Beyond T2 with three-electron density matrices: trisilane (H₃SiSiH₂SiH₃), (8e, 8o)

The model geometry is C2v, with these bond lengths in Å: Si1–Si2, Si2–Si3 2.31; Si1–H1, Si1–H2, Si3–H7, Si3–H8 1.47; Si1–H3, Si3–H6 1.46; Si2–H4, Si2–H5 1.47. Angles: Si3–Si2–Si1 116°, H4–Si2–Si1 109°, H3–Si1–Si2 114°, H1–Si1–Si2 112°. Dihedrals: H1–Si1–Si2–Si3 −59°, Si3–Si2–Si1–H3 180°, H4–Si2–Si1–H3 about −57°. H is the Coulomb Hamiltonian of 8 electrons in the 8 natural orbitals of a ¹A₁ CASSCF/cc-pVDZ solution, with 21 inner orbitals (9 a₁, 2 a₂, 3 b₁, 7 b₂) kept full. This finite model is defined by its integrals in double precision, and its lower bounds say nothing about the continuum.

Orbitals (C2v labels; main atomic weights):
1 (a₁): σ(Si–Si, Si–H); Si2 3s 54%, Si1/Si3 3p 21%
2 (b₂): σ(Si–Si); Si2 3p 46%, Si1/Si3 3p 38%
3 (a₁): σ(Si–Si, Si–H); Si2 3p 44%, H4/H5 1s 33%
4 (b₁): σ(Si2–H4, Si2–H5); H4/H5 1s 57%, Si2 3p 42%
5 (a₁): σ*(Si–Si, Si–H); Si2 3s 43%, H4/H5 1s 31%
6 (b₁): σ*(Si2–H4, Si2–H5); Si2 3p 53%, H4/H5 1s 42%
7 (a₁): σ*(Si–Si, Si–H); Si2 3p 44%, Si1/Si3 3p 19%, H4/H5 1s 14%
8 (b₂): σ*(Si–Si); Si2 3p 42%, Si1/Si3 3p 25%, non-valence 15%

The determinant Φ with occupations |22220000⟩ lies at −871.4307 hartree. E is H's lowest singlet eigenvalue, in millihartree (mEh) from there, and −E will be called the correlation energy. How much of the gap that the two-electron conditions leave do the four three-electron conditions close, and which of them matter?

Energy bounds are rounded outwards (lower ones down, upper ones up). The gaps and percentages that follow come from the printed numbers, except the last sentence's shares, which are rounded to add up to 100%.

⟨H⟩ is linear in the one- and two-electron density matrices (the moments), so its minimum under conditions that every state obeys is a lower bound, here certified in interval arithmetic. The minimizing moments are called the optimum. With annihilators a, occupations n = a†a and their total N, ⟨B†B⟩ ≥ 0 for any linear combination B of monomials aa (D), a†a† (Q) or a†a (G). For aaa (T1) or a†aa (T2), the three-electron terms cancel in ⟨B†B + BB†⟩ ≥ 0. The moments are spin-invariant, and obey the sum rules ⟨X(N − 8)⟩ = ⟨XS_z⟩ = 0 for X = 1 or a†a.

Full CI (492 ¹A₁ functions) gives a state Ψ with the leading weights |22220000⟩ 0.964, |22111100⟩ 0.0043, |22200200⟩ 0.0035, |12211100⟩ 0.0026, |21120011⟩ 0.0024, |11221001⟩ 0.0023. Ψ proves E ≤ −47.2688 and is numerically exact, so a lower bound's gap to that is its own slack. With two-electron moments alone:
conditions | E ≥ | gap | gap over −E | seconds
DQG | −56.83 | 9.5612 | 20% | 0.2
DQG+T1 | −48.834 | 1.5652 | 3.3% | 0.6
DQG+T1+T2 | −47.3256 | 0.0568 | 0.12% | 2.9

T1 and T2 each ask only that a sum of two squares be positive. With three-electron moments as further unknowns, each square can be held positive alone: ⟨B†B⟩ ≥ 0 for B of type aaa (D3) and a†a†a† (Q3), which add up to T1, and a†aa (E3) and a†a†a (F3), which add up to T2. The sum rules, now also with X = a†a†aa, tie the 56 electron triples to the 28 pairs. The unknowns grow from 352 to 4,488, and the new conditions are matrices of these sizes, by spatial symmetry.
operators | a₁ | a₂ | b₁ | b₂
D3, Q3, spin 1/2 | 52 | 32 | 42 | 42
D3, Q3, spin 3/2 | 12 | 16 | 14 | 14
E3, F3, spin 1/2 | 160 | 96 | 128 | 128
E3, F3, spin 3/2 | 64 | 48 | 56 | 56

Each line below adds some of them to DQG+T1+T2. An eigenvalue is the least value of a condition's mean square over B with coefficients of norm 1, and the last column has those below −10⁻⁵ of the conditions left out, at the optimum found. That optimum is uncertified. Its three-electron moments do not enter ⟨H⟩ and need not be unique, so one violated inequality can sometimes be mended at no cost, even where the whole condition cannot.
added | E ≥ | gap over −E | share of the DQG+T1+T2 gap closed | seconds | eigenvalues
D3 and Q3 | −47.3248 | 0.12% | 1.4% | 108 | E3 −0.00053, F3 −0.00044
E3 | −47.2954 | 0.056% | 53% | 122 | Q3 −0.00046, F3 −0.00065
F3 | −47.2935 | 0.052% | 57% | 128 | D3 −0.00053, E3 −0.00074
E3 and F3 | −47.2760 | 0.015% | 87% | 144 | –
all four | −47.2756 | 0.014% | 88% | 153 | –

With D3 and Q3, the optimum violates E3, for example on orbitals 2 [σ(Si–Si)], 4 [σ(Si2–H4, Si2–H5)], 6 [σ*(Si2–H4, Si2–H5)] and 8 [σ*(Si–Si)]. Take B₁ = a†₈↓a₄↑a₂↑ and B₂ = a†₂↓a₆↑a₂↑.
rounded mean of | Ψ | optimum
B₁†B₁ = n₂↑n₄↑(1−n₈↓) = n₂↑n₄↑ − n₂↑n₄↑n₈↓ | 0.978123 | 0.978008
B₂†B₂ = n₂↑(1−n₂↓)n₆↑ | 0.000114 | 0.000051
B₁†B₂ = n₂↑a†₂↓a†₄↑a₈↓a₆↑ | 0.008991 | 0.009016
In the last column the cross term's size exceeds the Cauchy–Schwarz limit √(0.978008×0.000051) = 0.007062. For B = B₁ − 78B₂, ⟨B†B⟩ = 0.978008 + 6084×0.000051 − 156×0.009016 = −0.118204, against 0.269103 in Ψ. T2 lets this pass, because the optimum's ⟨BB†⟩ is about 20, which makes up for it. Imposing this 2×2 block alone gains next to nothing.

With E3, the optimum violates F3, for example on orbitals 1 [σ(Si–Si, Si–H)], 2 [σ(Si–Si)] and 3 [σ(Si–Si, Si–H)]. Take B₁ = a†₁↑a†₃↑a₂↓ and B₂ = a†₂↑a†₃↑a₃↓.
rounded mean of | Ψ | optimum
B₁†B₁ = (1−n₁↑)n₂↓(1−n₃↑) = n₂↓ − n₁↑n₂↓ − n₂↓n₃↑ + n₁↑n₂↓n₃↑ | 0.00009 | 0.00008
B₂†B₂ = (1−n₂↑)(1−n₃↑)n₃↓ | 0.00006 | −0.00003
B₁†B₂ = −(1−n₃↑)a†₂↑a†₂↓a₃↓a₁↑ | 0.00001 | −0.00014
The last column's −0.00003 for B₂ is already impossible, and the cross term makes it worse. For B = B₁ + B₂, ⟨B†B⟩ = 0.00008 − 0.00003 − 2×0.00014 = −0.00023, against 0.00017 in Ψ. T2 lets this pass, because the optimum's ⟨BB†⟩ is about 0.013, which makes up for it. Imposing this 2×2 block alone gains next to nothing.

With F3, the optimum violates E3, for example on orbitals 5 [σ*(Si–Si, Si–H)], 6 [σ*(Si2–H4, Si2–H5)], 7 [σ*(Si–Si, Si–H)] and 8 [σ*(Si–Si)]. Take B₁ = a†₈↓a₆↑a₅↑ and B₂ = a†₆↓a₈↑a₇↑.
rounded mean of | Ψ | optimum
B₁†B₁ = n₅↑n₆↑(1−n₈↓) = n₅↑n₆↑ − n₅↑n₆↑n₈↓ | 0.00012 | 0.00011
B₂†B₂ = (1−n₆↓)n₇↑n₈↑ | 0.00013 | 0.00011
B₁†B₂ = a†₅↑a†₆↑a₈↓a†₆↓a₈↑a₇↑ = −a†₅↑a†₆↑a†₆↓a₈↓a₈↑a₇↑ | 0.00000 | −0.00038
In the last column the cross term's size exceeds the Cauchy–Schwarz limit √(0.00011×0.00011) = 0.00011. For B = B₁ + B₂, ⟨B†B⟩ = 0.00011 + 0.00011 − 2×0.00038 = −0.00054, against 0.00025 in Ψ. T2 lets this pass, because the optimum's ⟨BB†⟩ is about 0.014, which makes up for it. Imposing this 2×2 block alone gains next to nothing.

The optima can be compared with Ψ. In this selection, n with no arrow counts both spins, and S is an orbital's spin.
rounded mean of | Ψ | all four | DQG+T1+T2 | DQG
n₁ | 1.987 | 1.987 | 1.987 | 1.979
n₂ | 1.984 | 1.984 | 1.984 | 1.981
n₃ | 1.979 | 1.979 | 1.979 | 1.977
n₄ | 1.977 | 1.977 | 1.977 | 1.976
n₅ | 0.023 | 0.023 | 0.023 | 0.023
n₆ | 0.020 | 0.020 | 0.020 | 0.024
n₇ | 0.017 | 0.017 | 0.018 | 0.022
n₈ | 0.012 | 0.012 | 0.012 | 0.018
a†₆↑a†₆↓a₄↓a₄↑ | −0.060 | −0.060 | −0.060 | −0.069
a†₈↑a†₈↓a₂↓a₂↑ | −0.046 | −0.046 | −0.047 | −0.053
a†₅↑a†₅↓a₄↓a₄↑ | −0.044 | −0.044 | −0.044 | −0.049
S₅·S₆ | −0.005 | −0.005 | −0.005 | −0.004
S₃·S₄ | −0.005 | −0.005 | −0.005 | −0.005

So −47.2756 ≤ E ≤ −47.2688. The three-electron conditions divide the gap by about 0.0568/0.0068 = 8.4, for 53 times the run time. What is left is the sum of the certificate's squares in Ψ. In the one found, before rounding, E3 holds 47%, F3 holds 45%, D3 holds 4% and Q3 holds 4%.